Replacing the long-range repulsion in an 11-dot piece of the triangular lattice by a short-range lower bound

The dots, with one orbital each, lie on a triangular grid:

   1
 2   3   4   5   6
   7   8       9
    10  11

The 17 nearest-neighbour bonds are 1–2–3–4–5–6, 7–8, 10–11, 1–3, 2–7, 3–7, 3–8, 4–8, 5–9, 6–9, 7–10, 8–10 and 8–11. The Hamiltonian is H = −t Σ hᵢⱼ + U Σ nᵢ↑nᵢ↓ + Σ Vᵢⱼnᵢnⱼ, where hᵢⱼ = Σσ (c†ᵢσ cⱼσ + h.c.) hops along a bond. Here t = 1 and U = 4, so energies are in units of t. The last sum has each pair of dots once. At r spacings apart, Vᵢⱼ is 1.6/r rounded to 0.01.

E₀ is the lowest energy of this finite extended Hubbard model with four electrons. How much of the repulsion can a short-range model keep, while staying below it as an operator?

Bounds are rounded outwards (lower ones down, upper ones up), and the uniform repulsion W is rounded down. Errors come from the printed numbers.

Up to one-body terms the repulsion is ½Σᵢⱼ Vᵢⱼnᵢnⱼ, with Vᵢᵢ = U. Some of its rows are:
dot 1: 4.00, 1.60, 1.60, 0.92, 0.60, 0.44, 0.92, 0.80, 0.46, 0.60, 0.53
dot 2: 1.60, 4.00, 1.60, 0.80, 0.53, 0.40, 1.60, 0.92, 0.44, 0.80, 0.60
dot 3: 1.60, 1.60, 4.00, 1.60, 0.80, 0.53, 1.60, 1.60, 0.60, 0.92, 0.80
dot 4: 0.92, 0.80, 1.60, 4.00, 1.60, 0.80, 0.92, 1.60, 0.92, 0.80, 0.92
dot 5: 0.60, 0.53, 0.80, 1.60, 4.00, 1.60, 0.60, 0.92, 1.60, 0.60, 0.80
dot 6: 0.44, 0.40, 0.53, 0.80, 1.60, 4.00, 0.44, 0.60, 1.60, 0.46, 0.60

Put xᵢ = nᵢ − ρᵢ, with ρ = (0.26, 0.35, 0.38, 0.21, 0.55, 0.59, 0.37, 0.37, 0.52, 0.26, 0.14) rounded from the density of H's numerical ground state and adjusted so that Σxᵢ = 0; all eigenvalues below are on such neutral vectors. If V − W is positive semidefinite on them, dropping ½x·(V − W)x can only lower the energy. This is Onsager's argument, and it leaves the repulsion W and a one-body potential. The simpler model's ground state, tried in the full H, also gives an upper bound. A uniform on-site W can be as large as V's least eigenvalue, 1.810, whose charge pattern is (0.19, −0.22, −0.37, 0.44, −0.33, 0.09, 0.52, −0.30, 0.03, −0.25, 0.20). With W = 1.81, the dropped term's mean in H's numerical ground state is spread over V's eigenvectors as follows.

eigenvalue v | ⟨x²⟩ along it | ½(v − 1.81)⟨x²⟩
1.810 | 0.3221 | 0.000
1.936 | 0.3385 | 0.021
1.965 | 0.3305 | 0.026
2.276 | 0.3117 | 0.073
2.393 | 0.4029 | 0.117
2.440 | 0.3723 | 0.117
2.972 | 0.2354 | 0.137
3.586 | 0.2373 | 0.211
4.757 | 0.1575 | 0.232
6.091 | 0.0911 | 0.195

A small semidefinite program then chooses, for each of two ranges, a W that is positive semidefinite on neutral vectors and makes that mean nearly least, and V − W ⪰ 0 is checked exactly after rounding. The table has each entry where some W isn't 0.

dot or pair | V | W on-site | W up to one bond
1 | 4.00 | 2.05 | 3.14
2 | 4.00 | 2.17 | 3.13
3 | 4.00 | 1.86 | 2.73
4 | 4.00 | 1.51 | 2.78
5 | 4.00 | 2.03 | 3.06
6 | 4.00 | 2.26 | 3.46
7 | 4.00 | 1.40 | 2.60
8 | 4.00 | 1.96 | 2.67
9 | 4.00 | 2.39 | 3.10
10 | 4.00 | 2.06 | 3.13
11 | 4.00 | 1.83 | 2.70
1–2 | 1.60 | 0 | 0.88
1–3 | 1.60 | 0 | 0.65
2–3 | 1.60 | 0 | 0.61
2–7 | 1.60 | 0 | 0.58
3–4 | 1.60 | 0 | 0.55
3–7 | 1.60 | 0 | 0.38
3–8 | 1.60 | 0 | 0.41
4–5 | 1.60 | 0 | 0.58
4–8 | 1.60 | 0 | 0.54
5–6 | 1.60 | 0 | 0.97
5–9 | 1.60 | 0 | 0.78
6–9 | 1.60 | 0 | 0.94
7–8 | 1.60 | 0 | 0.43
7–10 | 1.60 | 0 | 0.61
8–10 | 1.60 | 0 | 0.60
8–11 | 1.60 | 0 | 0.51
10–11 | 1.60 | 0 | 0.76

Each interacting model's energy is certified by Cholesky factorization in every spin sector, in about 0.8 s. The best determinant found, with Sᶻ = 1, gives −5.016, which is 0.158 above the last row's upper bound. Errors are measured from that bound, as shares of this correlation energy.

W | largest eigenvalue of V − W | dropped term's mean in H's state | Σ⟨nᵢ↑nᵢ↓⟩ in the simpler model | E₀ ≥ | E₀ ≤ | lower bound's error
none (Hartree) | 6.09 | 3.662 | 0.56 | −10.168 | −2.387 | 3161%
uniform on-site | 4.28 | 1.129 | 0.18 | −6.657 | −5.063 | 939%
on-site | 4.02 | 0.883 | 0.18 | −6.403 | −5.061 | 778%
up to one bond | 1.38 | 0.216 | 0.16 | −5.467 | −5.157 | 185%
all of V | 0.00 | 0.000 | 0.23 | −5.175 | −5.174 | –

A lower bound loses the dropped mean plus whatever the simpler model gains by relaxing: in the row “on-site”, 0.883 + 0.346 = 1.229. Cutting V off in the fluctuations x, while keeping the one-body potential, isn't safe. Taking U alone or U and the bonds' Vᵢⱼ as W leaves least eigenvalues of −2.19 and −2.33 in V − W, and gives energies of about −3.321 and −4.956, both above E₀. The uniform model's lowest state is a triplet, while the full model's is a singlet.